Spectral gap of a quantum graph with 14 vertices and 21 wires

The wires are BC, CE, DE, FH, GK, IN of length 1; AB, AH, AL, BE, CD, DG, EF, EM, FI, GJ, GM, HI, JK, KL, LM of length 2. The Hamiltonian is −d²/dx², with ψ continuous and outgoing slopes that add up to zero at each vertex, so λ₁ = 0. Bound the gap λ₂. Does an extra wire raise it or lower it?

Bounds are rounded outwards (lower ones down, upper ones up). Percentages and ratios come from the printed bounds.

Cutting IN disconnects the graph, so rearrangement compares it only with an interval of the same length 36 (Nicaise): λ₂ ≥ π²/1296 ≥ 0.00761.

From above, take ψ linear on each wire, with A = 2, B = 1, C = 0, D = −2, E = 0, F = 8, G = −7, H = 8, I = 11, J = −8, K = −7, L = −4, M = −4, N = 12.

wire | ℓ | ∫ψ′² | ∫ψ | ∫ψ²
AB | 2 | 1/2 | 3 | 14/3
AH | 2 | 18 | 10 | 56
AL | 2 | 18 | −2 | 8
BC | 1 | 1 | 1/2 | 1/3
BE | 2 | 1/2 | 1 | 2/3
CD | 2 | 2 | −2 | 8/3
CE | 1 | 0 | 0 | 0
DE | 1 | 4 | −1 | 4/3
DG | 2 | 25/2 | −9 | 134/3
EF | 2 | 32 | 8 | 128/3
EM | 2 | 8 | −4 | 32/3
FH | 1 | 0 | 8 | 64
FI | 2 | 9/2 | 19 | 182
GJ | 2 | 1/2 | −15 | 338/3
GK | 1 | 0 | −7 | 49
GM | 2 | 9/2 | −11 | 62
HI | 2 | 9/2 | 19 | 182
IN | 1 | 1 | 23/2 | 397/3
JK | 2 | 1/2 | −15 | 338/3
KL | 2 | 9/2 | −11 | 62
LM | 2 | 0 | −8 | 32
all | 36 | 233/2 | −5 | 3487/3

With its mean removed, λ₂ ≤ (233/2)/(3487/3 − (−5)²/36) = 4194/41819 ≤ 0.1003.

On all such functions, ∫ψ′² − 0.096∫ψ² has the diagonal (1.308, 1.84, 2.372, 1.84, 3.244, 1.84, 2.276, 1.84, 1.84, 0.872, 1.84, 1.308, 1.308, 0.968) and the off-diagonals −1.016 for ℓ = 1 and −0.532 for ℓ = 2. Of its pivots 1.31, 1.62, 1.74, 1.68, 0.803, 1.49, 1.79, 0.555, −0.044, 1.81, 4.39, 2.90, 2.84, 0.022, one is negative, so these functions' gap exceeds 0.096. The rest of a general ψ vanishes at the vertices, adds its energy without a cross term, and costs at least π²/4. By Cauchy–Schwarz, 1/λ₂ ≤ 1/0.096 + 4/π², so λ₂ ≥ 0.09240. Dividing the wires into equal elements, the same two arguments give:

length | nodes | lower | upper | width/upper | time
1 | 29 | 0.09591 | 0.09686 | 0.98% | 3 ms
1/2 | 65 | 0.09604 | 0.09628 | 0.25% | 5 ms
1/4 | 137 | 0.096074 | 0.096134 | 0.062% | 20 ms
1/8 | 281 | 0.096082 | 0.096098 | 0.017% | 70 ms

On a wire of length ℓ, a solution of energy k² is fixed by its end values, which allows an exact count. The number of levels below k² is Σ⌊kℓ/π⌋ plus the number of negative Gaussian pivots of the vertex matrix with diagonal Σ cot kℓ and off-diagonals −1/sin kℓ.

Here every kℓ is below π, so only the pivots count.

k | pivots, A to N | count
0.30997 | 4.20, 5.22, 5.59, 5.39, 2.52, 4.75, 5.70, 1.65, −0.780, 3.08, 6.50, 8.17, 8.69, 0.00011 | 1
0.30998 | 4.20, 5.22, 5.59, 5.39, 2.52, 4.75, 5.70, 1.65, −0.782, 3.08, 6.49, 8.17, 8.69, −6.3×10⁻⁵ | 2

The count alone gives 0.0960814 ≤ λ₂ ≤ 0.0960877, and its lower bound is 13 times the first one. The elements' best lower bound is sharper, so in all 0.096082 ≤ λ₂ ≤ 0.0960877.

An extra wire adds both a connection and some length. The same count is repeated for four of the 91 pairs of vertices, starting where the trial ψ differs most.

added | ℓ | trial ψ at its vertices | new λ₂ ≥ | new λ₂ ≤ | change of midpoint
JN | 1 | −8, 12 | 0.19686 | 0.19687 | +105%
JN | 3 | −8, 12 | 0.15438 | 0.15439 | +61%
JN | 8 | −8, 12 | 0.086455 | 0.086456 | −10%
EI | 1 | 0, 11 | 0.12250 | 0.12251 | +27%
EI | 3 | 0, 11 | 0.10621 | 0.10622 | +11%
EI | 8 | 0, 11 | 0.077518 | 0.077520 | −19%
AL | 1 | 2, −4 | 0.10829 | 0.10830 | +13%
AL | 3 | 2, −4 | 0.10210 | 0.10211 | +6.3%
AL | 8 | 2, −4 | 0.096139 | 0.096140 | +0.06%
DE | 1 | −2, 0 | 0.097951 | 0.097952 | +1.9%
DE | 3 | −2, 0 | 0.096755 | 0.096756 | +0.70%
DE | 8 | −2, 0 | 0.094895 | 0.094896 | −1.2%

Among these, the largest rise is 105%, for JN of length 1, and the largest fall is 19%, for EI of length 8.